The Neumann gap of a polyomino of 15 squares

· · A B ·
· C D · ·
E F G H I
J K L · ·
M N O · ·

With ∂ψ/∂n = 0 on the boundary of these 15 unit squares, the continuum −∇² has λ₁ = 0. Bound λ₂. Refine the bounds with high-order elements.

Bounds are rounded outwards (lower ones down, upper ones up). Widths come from the printed bounds.

Let m be the mean of ψ on a square. Over adjacent pairs, Σ(m − m′)² ≤ ∫|∇ψ|², and the variance within the squares is at most ∫|∇ψ|²/π². Adding the variances between and within them gives 1/λ₂ ≤ 1/a + 1/π², where a is the gap of the squares' graph Laplacian.

Dropping DG, JK, KL, MN and NO leaves a tree. Join every pair of squares by its path. By Cauchy–Schwarz, 15/a is at most the largest total length of the paths through one link.

link | smaller side | sizes | each side's summed distances to it | total length
FG | GHILO | 5, 10 | 6, 19 | 5×10 + 10×6 + 5×19 = 205
CF | ABCD | 4, 11 | 6, 20 | 4×11 + 11×6 + 4×20 = 190
CD | ABD | 3, 12 | 3, 31 | 3×12 + 12×3 + 3×31 = 165
EF | EJM | 3, 12 | 3, 24 | 3×12 + 12×3 + 3×24 = 144
AD | AB | 2, 13 | 1, 43 | 2×13 + 13×1 + 2×43 = 125
EJ | JM | 2, 13 | 1, 36 | 2×13 + 13×1 + 2×36 = 111
GH | HI | 2, 13 | 1, 32 | 2×13 + 13×1 + 2×32 = 103
GL | LO | 2, 13 | 1, 32 | 2×13 + 13×1 + 2×32 = 103
FK | KN | 2, 13 | 1, 27 | 2×13 + 13×1 + 2×27 = 93
AB | B | 1, 14 | 0, 56 | 14 + 56 = 70
JM | M | 1, 14 | 0, 49 | 14 + 49 = 63
HI | I | 1, 14 | 0, 45 | 14 + 45 = 59
LO | O | 1, 14 | 0, 45 | 14 + 45 = 59
KN | N | 1, 14 | 0, 40 | 14 + 40 = 54

So a ≥ 3/41 and λ₂ ≥ 0.0726. The full Laplacian has the diagonal (2, 1, 2, 3, 2, 4, 4, 2, 1, 3, 4, 3, 2, 3, 2). With 0.246 taken off it, the pivots are 1.75, 0.184, 1.75, −0.154, 1.75, 4.72, 8.70, 1.64, 0.144, 2.10, 2.86, 2.32, 1.16, 1.10, 0.021. Only D's is negative, so a > 0.246 and λ₂ ≥ 0.240. From above, try a bilinear ψ with these corner values:

  ·   ·  19  21  22   ·
  ·   5  11  17  23   ·
 −6  −1   4   5   6   7
 −8  −7  −4   0   6   7
−12 −11 −10  −9   ·   ·
−13 −13 −12 −11   ·   ·

Summed from A to O, ∫|∇ψ|² = (328 + 112 + 436 + 640 + 166 + 394 + 300 + 136 + 6 + 102 + 178 + 384 + 16 + 30 + 30)/6 = 543, ∫ψ² = (10564 + 15550 + 1030 + 3394 + 1168 + 340 + 204 + 712 + 1524 + 3300 + 2392 + 1380 + 5410 + 4776 + 3984)/36 = 1548 and ∫ψ = −5/4. Without its mean, ψ gives λ₂ ≤ 0.351. On triangles of diameter h, Crouzeix–Raviart elements with Liu's correction, and conforming linear ones, give these lower and upper bounds:

h | edges | lower | upper | width/upper | time
1 | 101 | 0.274 | 0.352 | 22% | 10 ms
1/2 | 382 | 0.294 | 0.325 | 9.5% | 20 ms
1/4 | 1484 | 0.302 | 0.315 | 4.1% | 40 ms
1/8 | 5848 | 0.3063 | 0.3109 | 1.5% | 0.3 s (also bounding λ₃ to λ₆)

The finest mesh also proves λ₃ ≥ ρ = 0.401. For a normalized trial state u of energy Λ < ρ and a field σ with div σ = −Λu and σ·n = 0 on the walls, let η² = ∫|σ − ∇u|². Lehmann–Goerisch gives 1/λ₂ ≤ 1/Λ + ρη²/(Λ²(ρ − Λ)).

degree | triangles | η² | lower | upper Λ | width/upper | time
2 | 60 | 0.0086 | 0.279 | 0.315 | 11% | 20 ms
3 | 180, graded | 0.000113 | 0.30812 | 0.308618 | 0.16% | 40 ms
4 | 300, graded | 3.13×10⁻⁶ | 0.308523 | 0.30853755 | 0.0047% | 90 ms